A moment bootstrap for the pair-hopping model on the sawtooth chain at n = 7/8

Spin-½ electrons move on an infinite one-dimensional lattice with sites A and B in each cell. Each cell's bonds, with the far end's cell offset in brackets, are of two types:
  α (base): A–A(1), with t = 1, W = −2
  β (teeth): A–B, B–A(1), with t = 1.5, W = −4.5
Coordination numbers are 4 for A, and 2 for B.

  H = Σ_bonds [−t T_ij − W P_ij],

with T_ij = Σ_σ (c†_iσ c_jσ + h.c.), n_i = n_i↑ + n_i↓ and P_ij = c†_i↑ c†_i↓ c_j↓ c_j↑ + h.c. There are n = 7/8 electrons per site, or 7/4 per cell, and e is the ground-state energy per site. Which families of operators raise the lower bound on e most?

Bounds on e are rounded outwards (lower ones down, upper ones up). Gaps and percentages come from the rounded bounds.

For any operators O_a, the matrix ⟨O_a† O_b⟩ is positive semidefinite. The expectation values (moments) of a ground state averaged over the symmetries of H obey this. So the least energy of all symmetric moments that do, and that have the given density, is a lower bound, which a sum of squares certifies. Sites are named by position, so B1 is site B of cell 1. The equations of motion
  [c↑(A1), H] = −[c↑(A0) + c↑(A2)] − 1.5 [c↑(B0) + c↑(B1)] + 2 c†↓(A1) [c↓(A0) c↑(A0) + c↓(A2) c↑(A2)] + 4.5 c†↓(A1) [c↓(B0) c↑(B0) + c↓(B1) c↑(B1)],
  [c↑(B0), H] = −1.5 [c↑(A0) + c↑(A1)] + 4.5 c†↓(B0) [c↓(A0) c↑(A0) + c↓(A1) c↑(A1)]
suggest which O to try.

Positive density matrices on single bonds, kept throughout, give e ≥ −4.9052. At that optimum the amplitudes g = ⟨c†_i↑ c_j↑⟩ around site A have Σg² = 2 × 0.0008² + 2 × 0.0026² ≈ 0.00001, within Pauli's limit ⟨n↑⟩(1 − ⟨n↑⟩) = 0.499 × 0.501 ≈ 0.250. Operators are taken from windows: those of radius 0 to 5, counted in bonds, around the site B0 hold 1, 3, 7, 11, 15 and 19 sites. Taking as O every c_i and c†_i in the largest window gains nothing at this precision. That optimum has Σg² = 2 × 0.0008² + 2 × 0.0026² ≈ 0.00001. The site is empty, spin up, spin down or doubly occupied with probabilities 0.500, 0.001, 0.001 and 0.498, for which Cauchy–Schwarz allows 0.001(√0.500 + √0.498)² ≈ 0.002. Adding b_iσ = (2n_i,−σ − 1)c_iσ gives −4.9016. With windows of radius 0, 1, 2, 3 and 5 this bound is −4.9052, −4.9022, −4.9016, −4.9016 and −4.9016.

Upper bounds come from trial states. Uncorrelated sites, filled at random, have energy 0. A Hartree–Fock state in a quadrupled cell (local spins up to 0.19, hardly any net spin, densities that differ by up to 0.63 on equivalent sites) gives e ≤ −1.5571. Matrix-product states of bond dimension 16, 40 and 100 give e ≤ −2.5946, −2.5976 and −2.5980. A gap is the distance from a lower bound to −2.5980, relative to the energy 2.5980 gained over the uncorrelated sites.

Each round now tries every remaining family and keeps the best. One-site operators fill the window of radius 2, and the others that of radius 1, which has 3 bonds. Here a pair i, j is a bond; a triple i, j, k is any three connected sites; ñ_i = n_i − 1; S is the spin. Adjoints and all spin components are included. The 3-site ρ is the density matrix of the sites A0 B0 A1, B0 A1 B1, A0 A1 B1 and A0 A1 A2. A ground state also has ⟨[H, O]⟩ = 0, which is tried for number-conserving O of low degree whose equation needs no new moments. Each entry is the rise of the rounded lower bound, in percent of the distance 2.3036 from −4.9016 to the upper bound, and 0 stands for anything under 0.05.
family | new moments at first | round 1 | round 2 | round 3
{n_i, n_i², S_i, c†_i c_j} | 52 | 24.9 | 0.5 | 0.2
{c_i c_i, c_i c_j} | 18 | 66.8 | 0 | 0
ñ_i c_j | 103 | 30.9 | 0.1 | 0
S_i c_j | 104 | 0 | 0.1 | 0
c†_i c_j c_j | 106 | 67.5 | 0 | 0
S_i S_j | 2 | 0 | 0 | 0
ñ_i ñ_j | 2 | 0 | 0 | 0
S_i b_j | 104 | 0 | 0.1 | 0
c†_i c_j c_k | 109 | 55.5 | 0 | 0
c_i c_j c_k | 3 | 31.0 | 0 | 0
3-site ρ | 210 | 88.5 | kept | kept
⟨[H, O]⟩ = 0 | 0 | no equations | 0.8 | kept
Once 3-site ρ is in, the gain from ⟨[H, O]⟩ = 0 grows from 0% to 0.8%. Most of what c†_i c_j c_j offered in round 1 is also supplied by 3-site ρ. Most of what {c_i c_i, c_i c_j} offered in round 1 is also supplied by 3-site ρ.

In the ladder each row adds to those above it. The last columns are some uncertified means at one optimum. Sums and limits use their unrounded values.
added | moments | largest matrix | seconds for this solve alone | lower bound | gap | T_ij on α | P_ij on α | T_ij on β | P_ij on β | S_i·S_j on α | Σg² | its Cauchy–Schwarz limit
bonds only | 22 | 4 | <0.1 | −4.9052 | 89% | 0.003 | −0.997 | 0.010 | −0.865 | 0.000 | 0.00001 | 0.002
c_i | 46 | 19 | <0.1 | −4.9052 | 89% | 0.003 | −0.997 | 0.010 | −0.865 | 0.000 | 0.00001 | 0.002
b_i | 102 | 38 | <0.1 | −4.9016 | 89% | 0.002 | −0.998 | 0.007 | −0.865 | −0.0002 | 0.000006 | 0.001
3-site ρ | 312 | 38 | 0.2 | −2.8632 | 10% | 0.427 | 0.382 | 0.117 | −0.635 | −0.022 | 0.024 | 0.053
⟨[H, O]⟩ = 0 | 312 | 38 | 0.2 | −2.8459 | 9.5% | 0.423 | 0.371 | 0.094 | −0.637 | −0.021 | 0.023 | 0.050
{n_i, n_i², S_i, c†_i c_j} | 331 | 38 | 0.2 | −2.8411 | 9.4% | 0.433 | 0.378 | 0.079 | −0.641 | −0.021 | 0.024 | 0.051
all the others at once | 760 | 68 | 0.9 | −2.8352 | 9.1% | 0.424 | 0.374 | 0.077 | −0.640 | −0.021 | 0.023 | 0.051

From the bound −2.8411 after round 3, leaving out 3-site ρ costs 1.4864; ⟨[H, O]⟩ = 0 costs 0.0105; {n_i, n_i², S_i, c†_i c_j} costs 0.0048; b_i costs next to nothing; c_i costs next to nothing.

The gap 0.2372 of the best bound splits among the terms of H by the difference of their uncertified means:
term | coefficient per site | mean in the bound | in the best trial state | part of the gap
T_ij on α bonds | −0.5 | 0.424 | 0.344 | 0.040
P_ij on α bonds | 1 | 0.374 | 0.270 | −0.104
T_ij on β bonds | −1.5 | 0.077 | 0.098 | −0.032
P_ij on β bonds | 4.5 | −0.640 | −0.566 | 0.333

Result: −2.8352 ≤ e ≤ −2.5980, a gap of 9.1%. The best mean-field energy found, −1.5571, is too high by 1.0409 to 1.2781.